Bounds on the magnetization curve of the mixed-spin (1/2, 1) Heisenberg antiferromagnet on a bond-depleted diamond lattice, J = (1/4, 1/2, 1)

Spins 1/2 (A and B sites) and 1 (C and D sites) sit on an infinite diamond lattice with 1/4 of its bonds removed. Its 3D cell has eight sites (A1, A2, B1, B2, C1, C2, D1, D2), and B1(−1,0,0) is B1 shifted by (−1,0,0) cells. Each cell's twelve bonds form three symmetry classes:
class 1, J₁ = 1/4: A1–B1, A1–B2, A2–B1(−1,0,0), A2–B2 (making chains)
class 2, J₂ = 1/2: B1–C1, B1–C2(0,1,−1), B2–C1(0,0,1), B2–C2 (making chains)
class 3, J₃ = 1: A1–D1, A1–D2, A2–D1(−1,−1,0), A2–D2(0,−1,0) (making chains)
H = Σ J Sᵢ·Sⱼ − h Σ Sᶻᵢ counts each bond once, with ħ = 1. Bound the ground-state energy per site e at every h ≥ 0, and the field h* at which all spins become polarized.

Decimal bounds and ranges are rounded outwards (lower ends down, upper ends up). Gaps and the trial energy's size come from the rounded bounds.

Let c₁, c₂, c₃ be the mean of ⟨S·S⟩ over each class, and m that of ⟨Sᶻ⟩, which by site letter is m = (1/4)m(A) + (1/4)m(B) + (1/4)m(C) + (1/4)m(D). Then e = (1/8)c₁ + (1/4)c₂ + (1/2)c₃ − hm. A piece with total spin T has Tᶻ ≤ T, so any rising line under its levels, plotted against T, is an operator inequality in Tᶻ. Averaged over the piece's symmetry copies, it holds for these means in any state. S₁, S₂, … are a piece's spins as listed, and a sum of spins shares its letter with its quantum number.

The bond A1–B1 has levels −3/4, 1/4 at T = 0, 1, so c₁ ≥ max[−3/4, m(A) + m(B) − 3/4].
The bond B1–C1 has levels −1, 1/2 at T = 1/2, 3/2, so c₂ ≥ max[−1, (3/2)m(B) + (3/2)m(C) − 7/4].
The bond A1–D1 likewise gives c₃ ≥ max[−1, (3/2)m(A) + (3/2)m(D) − 7/4].
(a) On the three-arm star {A1, B1, D1, D2}, K = S₂+S₃+S₄ and T = S₁+K give S₁·K = (1/2)T(T+1) − (1/2)K(K+1) − 3/8. Its lowest level for each T is −3/4, −5/4, −7/4, 5/4 at T = 0, 1, 2, 3, and Tᶻ averages to m(A) + m(B) + 2m(D). So
  c₁ + 2c₃ ≥ max[−7/4, 3m(A) + 3m(B) + 6m(D) − 31/4].
(b) On the two-arm star {A1, D1, D2}, K = S₂+S₃ and T = S₁+K give S₁·K = (1/2)T(T+1) − (1/2)K(K+1) − 3/8. Its lowest level for each T is −1, −3/2, 1 at T = 1/2, 3/2, 5/2, and Tᶻ averages to m(A) + 2m(D). So
  2c₃ ≥ max[−3/2, (5/2)m(A) + 5m(D) − 21/4].
(c) The two-arm star {B1, C1, C2(0,1,−1)} has the levels of (b), and Tᶻ averages to m(B) + 2m(C). So
  2c₂ ≥ max[−3/2, (5/2)m(B) + 5m(C) − 21/4].
(d) On the three-arm star {A1, B1, B2, D1}, K = S₂+S₃+S₄ and T = S₁+K give S₁·K = (1/2)T(T+1) − (1/2)K(K+1) − 3/8. Its lowest level for each T is −1, −3/2, 1 at T = 1/2, 3/2, 5/2, and Tᶻ averages to m(A) + 2m(B) + m(D). So
  2c₁ + c₃ ≥ max[−3/2, (5/2)m(A) + 5m(B) + (5/2)m(D) − 21/4].

Minimizing e under these, with c₁ ≤ 1/4, c₂ ≤ 1/2, c₃ ≤ 1/2, |m(A)| ≤ 1/2, |m(B)| ≤ 1/2, |m(C)| ≤ 1 and |m(D)| ≤ 1, gives a broken line:
h | optimal c₁, c₂, c₃ | optimal m(A), m(B), m(C), m(D) | e ≥
0 to 3/2 | −1/4, −3/4, −3/4 | 1/30, 7/15, 1/5, 19/30 | −19/32 − (1/3)h
3/2 to 5/2 | −1/4, 7/16, −3/4 | −1/6, 7/15, 119/120, 5/6 | −19/64 − (17/32)h
5/2 to 13/4 | −1/6, 1/2, −3/4 | −1/6, 1/2, 1, 5/6 | −13/48 − (13/24)h
above 13/4 | 1/4, 1/2, 1/2 | 1/2, 1/2, 1, 1 | 13/32 − (3/4)h
As e is concave in h, and its slope is at least −3/4, only the corners need proof, each by a positive combination of the inequalities:
  h = 0: e = (1/8)(c₁ + 2c₃) + (1/4)c₃ + (1/4)c₂ ≥ −7/32 − 3/16 − 3/16 = −19/32
  h = 3/2: e = (1/8)(2c₂ − 3m(B) − 3m(C)) + (1/8)(2c₃ − 3m(A) − 3m(D)) + (1/8)(c₁ + 2c₃) ≥ −7/16 − 7/16 − 7/32 = −35/32
  h = 5/2: e = (5/32)(2c₃ − 3m(A) − 3m(D)) + (1/8)c₃ + (1/16)(4c₂ − 5m(B) − 10m(C)) + (1/32)(4c₁ + 2c₃ − 5m(A) − 10m(B) − 5m(D)) ≥ −35/64 − 3/32 − 21/32 − 21/64 = −13/8
  h = 13/4: e = (1/8)(−m(B)) + (7/16)(−m(C)) + (1/8)(2c₂ − 3m(B) − 3m(C)) + (7/32)(2c₃ − 3m(A) − 3m(D)) + (1/32)(4c₁ + 2c₃ − 5m(A) − 10m(B) − 5m(D)) ≥ −1/16 − 7/16 − 7/16 − 49/64 − 21/64 = −65/32

Trial states give upper bounds. In the cone state the spins have azimuth 0° at A1, 0° at A2, 180° at B1, 180° at B2, 0° at C1, 0° at C2, 180° at D1, 180° at D2 in every cell, and one polar angle θ. So e ≤ −(13/32) sin²θ + (13/32) cos²θ − (3/4)h cos θ, which is least at cos θ = (6/13)h, up to 1.
State 1 has A1, A2, C1 and C2 down and the rest up: c₁ = −1/4, c₂ = −1/2, c₃ = −1/2 and m = 0, so e ≤ −13/32.
State 2 has A1, A2, B1 and B2 down and the rest up: c₁ = 1/4, c₂ = −1/2, c₃ = −1/2 and m = 1/4, so e ≤ −11/32 − (1/4)h.
State 3 has A1 and A2 down and the rest up: c₁ = −1/4, c₂ = 1/2, c₃ = −1/2 and m = 1/2, so e ≤ −5/32 − (1/2)h.
State 4 has all spins up: c₁ = 1/4, c₂ = 1/2, c₃ = 1/2 and m = 3/4, so e ≤ 13/32 − (3/4)h.

The pieces are added one at a time below. Gaps are relative to 0.406, the size of the trial energy at h = 0. The last column is what the inequalities allow once e is at most the trial energy, before that is rounded.
h | e ≥ from bonds | with (a) | with (b) | with (c) | with (d) | e ≤ | gap | m over its saturated value
0 | −0.844 | −0.719 | −0.657 | −0.594 | −0.594 | −0.406 (state 1) | 46% | ≤ 0.62
0.5 | −0.969 | −0.844 | −0.803 | −0.761 | −0.761 | −0.468 (state 2) | 72% | ≤ 0.76
1 | −1.094 | −0.969 | −0.948 | −0.928 | −0.928 | −0.656 (state 3) | 67% | 0.08 to 0.82
1.5 | −1.219 | −1.094 | −1.094 | −1.094 | −1.094 | −0.906 (state 3) | 46% | 0.27 to 0.86
2 | −1.469 | −1.369 | −1.369 | −1.369 | −1.360 | −1.156 (state 3) | 50% | 0.37 to 0.94
2.5 | −1.719 | −1.644 | −1.644 | −1.644 | −1.625 | −1.468 (state 4) | 39% | 0.50 to 1.00
3 | −1.969 | −1.919 | −1.919 | −1.919 | −1.896 | −1.843 (state 4) | 13% | 0.66 to 1.00

Above h = 13/4 the lower bound equals the polarized state's energy, so h* ≤ 13/4. The cone is lower than that state up to h = 13/6. Small tilts εu, with u = 7, 7, −1, −1, 0, 0, −3, −3 on A1, A2, B1, B2, C1, C2, D1, D2, do better. As Σ(uᵢ − uⱼ)² is 256, 4 and 400 by class, they change a cell's energy by ε²/2 times hΣSᵢuᵢ² − ΣJSᵢSⱼ(uᵢ − uⱼ)² = 68h − 217, which is negative for h < 217/68. So 3.191 ≤ h* ≤ 3.250.